Delsarte–Yudin bounds for 28 particles on the sphere S¹⁸ with the inverse-cube repulsion 1/r³

N = 28 classical particles lie on the unit sphere in ℝ¹⁹, and r is the chord between two. The energy E sums 1/r³ over all 378 pairs, and E₀ is its minimum.

Bounds are rounded outwards (lower ones down, upper ones up). Gaps come from the printed bounds.

With t = x·y = 1 − r²/2, a pair has f(t) = 1/(2 − 2t)^(3/2). The zonal polynomials of S¹⁸ are P₁ = t, P₂ = (19t² − 1)/18, P₃ = (7t³ − t)/6, P₄ = (161t⁴ − 42t² + 1)/120, … By the addition theorem, each structure factor S_k = 1 + (1/14) Σ_pairs P_k(t) is a sum of squares. For h = Σ c_k P_k,
E = 392 c₀ − 14 h(1) + Σ_pairs (f − h) + 14 Σ_(k≥1) c_k S_k,
so E₀ ≥ 392 c₀ − 14 h(1) if h ≤ f and c₁, c₂, … ≥ 0.

Where should h touch f? The uniform moments are ⟨t^j⟩ = 0, 1/19, 0, … If S₁ to S_m vanished, a particle's 27 partners would have Σ t^j = 28⟨t^j⟩ − 1 = −1, 9/19, −1, … up to j = m. Rule m, the Gauss or Radau quadrature for these sums, puts w partners at each root t of a polynomial. As f's derivatives are nonnegative, its Hermite interpolant there is an h ≤ f. Each has c_k ≥ 0, and proves E₀ ≥ 14 Σ w f. The last column is the rule's own 1 + Σ w P_(m+1)(t), which no real configuration can make negative. All entries are calculated from the unrounded t and w.
m | polynomial | t (w) | f(t) | lower bound | S_(m+1)
1 | 27t + 1 | −1/27 (27) | 0.3348 | 126.54 | −0.46
2 | (t + 1)(247t + 5) | −1 (0.46), −0.020 (26.54) | 0.1250, 0.3431 | 128.272 | 0.63
At m = 3, 76t² + 171t + 5 has a root outside (−1, 1). Rule 2 has S₄ = 1.7, S₅ = 0.51, S₆ = 1.4, S₇ = 0.54, S₈ = 1.5, and nothing negative up to k = 14, so by duality those degrees add nothing.

For an explicit h of degree 2, round the nodes to −1, 0, 0 (doubled where h is tangent). Calculated unrounded and shown to 6 decimals, f's divided differences are
order 0: 0.125, 0.353553, 0.353553
order 1: 0.228553, 0.53033
order 2: 0.301777
h = 0.125 + 0.228553(t + 1) + 0.301777(t + 1)t
= 0.353553 + 0.53033t + 0.301777t²
= 0.369436 + 0.53033 P₁ + 0.285894 P₂.
Here f − h = (t + 1)t² f⁽³⁾(ξ)/6 ≥ 0, h(1) = 1.18566 and E₀ ≥ 128.21.

The best of 1000 numerical descents has, numerically, 2 kinds of site (16 + 12). Its pairs lie at t = −1 (×8), −1/11 (×66), 0 (×304), where f = 0.1250, 0.3103, 0.3536. Its verified energy gives 128.272 ≤ E₀ ≤ 128.960. Random positions average 150.28, so the correlation energy (the amount that the upper bound saves) is 21.32. Relative to the correlation energy, the gap is 11% at degree 1 and 3.2% at 2.

Of the remaining gap of 0.688, Σ (f − h) supplies 19.9% (all shares are uncertified, and from unrounded values). Here the trial's pairs are assigned to the relaxed optimum's nearest shell in t:
r | partners, relaxed | partners, trial | share of gap
1.428 | 26.5 | 26.43 | 19.9%
2.000 | 0.46 | 0.57 | under 0.1%
The S_k supply 80.1%. Forbidding P_k at degree 2 adds the last column to the relative gap. A 0 means zero within the solvers' tolerance.
k | c_k | relaxed S_k | trial S_k | share of gap | loss
1 | 0.516 | 0 | 0 | 0% | 380%
2 | 0.273 | 0 | 0.14 | 80.1% | 8.1%

No slack term can exceed the gap, so a ground state has every r ≥ 0.87 (by interval bounds on the last f − h; the trial's least is 1.414) and S₁ ≤ 0.688/(14c₁) ≤ 0.096, or |Σx| ≤ 1.7.